Consistent marginals for the spin-(½, 5/2) Heisenberg chain with a staggered field along x

Each cell n ∈ ℤ has spins aₙ and bₙ of lengths ½ and 5/2 (ħ = 1), and

H = Σₙ [aₙ·bₙ + bₙ·aₙ₊₁ + 0.25 aˣₙ − 0.25 bˣₙ].

Bound the ground-state energy per cell, e, by requiring a cluster's density matrix to look translation invariant.

Gaps and percentages come from the printed, rounded numbers, unless stated otherwise.

On the consecutive sites a₁, b₁, a₂, b₂ (written a₁…b₂), sharing each term equally among its copies gives

K = (1/2) (a₁·b₁ + a₂·b₂) + b₁·a₂ + (1/8) (aˣ₁ + aˣ₂) − (1/8) (bˣ₁ + bˣ₂),

whose translates add up to H. The lowest of the 144 levels of K is −3.8346. So e ≥ −3.835 (bounds are verified and rounded outwards). Averaged over translations, the true state has the same reduced density matrix (marginal) on a₁b₁ and a₂b₂, and minimizing ⟨K⟩ under that condition raises the bound to −3.705. To see what matters, each row below requires one more operator to have the same mean on all its copies in the cluster. Each was picked for its gain and simplicity, from up to 13 tried at that step.

operator | copies' means in the previous optimal density matrix | e ≥ | part of the full gain so far | lost if only this row is dropped (from unrounded values)
aₙ·bₙ | −1.72, −1.29 | −3.721 | 88% | 70%
aˣₙ | −0.481, −0.415 | −3.708 | 98% | 8%
bˣₙ | 2.417, 2.448 | −3.705 | 100% | 2%

The multipliers of these conditions add terms that cancel between translates. Rounded, they give the certificate

K′ = 0.1 a₁·b₁ + 0.9 a₂·b₂ + b₁·a₂ − 0.2 aˣ₁ + 0.45 aˣ₂ − 0.3 bˣ₁ + 0.05 bˣ₂.

The lowest of the 144 levels of K′ is −3.7062. So e ≥ −3.707. The last row's −3.705 uses the multipliers before rounding, in a separate certificate.

Matrix-product states of bond dimension χ give e ≤ −3.6871 (χ = 2) and −3.6878 (χ = 4 to 32). The best product state found has −3.2500, so the correlation energy is about 0.4378. The table's three lower bounds impose no condition, equal means for the terms of H, and equal marginals. The gap from the third to −3.6878 is given relative to the correlation energy.

best cluster tried of each length | states | no condition | terms of H | marginals | gap | time
b₁a₂b₂ | 72 | −3.718 | −3.718 | −3.718 | 6.9% | 0.05 s
a₁…b₂ | 144 | −3.835 | −3.705 | −3.705 | 3.9% | 0.3 s
a₁…a₃ | 288 | −3.886 | −3.6965 | −3.6965 | 2.0% | 2 s

Hence −3.6965 ≤ e ≤ −3.6878. The lower bound comes from the marginals on a₁…a₃, by a separate certificate that is not printed. On a₁…a₃, operators outside H add nothing to the digits of −3.6965.

uncertified mean | optimum on 4 spins | on 5 | trial state
aₙ·bₙ | −1.498 | −1.495 | −1.488
bₙ·aₙ₊₁ | −1.498 | −1.495 | −1.488
aˣₙ | −0.417 | −0.418 | −0.425
bˣₙ | 2.417 | 2.406 | 2.425

The optimum has entropy under 0.01 bits on a₁…b₂ but 0.48 on a₁b₁, a drop that no translation-invariant state can have. On a₁…a₃ the drop is 0.24 bits.

With coefficient g on O = −aˣₙ + bˣₙ, equal marginals within a₁…a₃ and freshly optimized trial states with χ ≤ 16 give:

g | e ≥ | e ≤ | product state | gap | ⟨O⟩ at the optimum | in the trial state
−0.125 | −3.346 | −3.332 | −2.875 | 3.1% | 2.791 | 2.837
−0.25 | −3.6965 | −3.6878 | −3.2500 | 2.0% | 2.825 | 2.850
−0.375 | −4.0509 | −4.0448 | −3.6250 | 1.5% | 2.846 | 2.862
−0.5 | −4.4077 | −4.4032 | −4.0000 | 1.1% | 2.862 | 2.873
−0.75 | −5.1263 | −5.1237 | −4.7500 | 0.70% | 2.885 | 2.890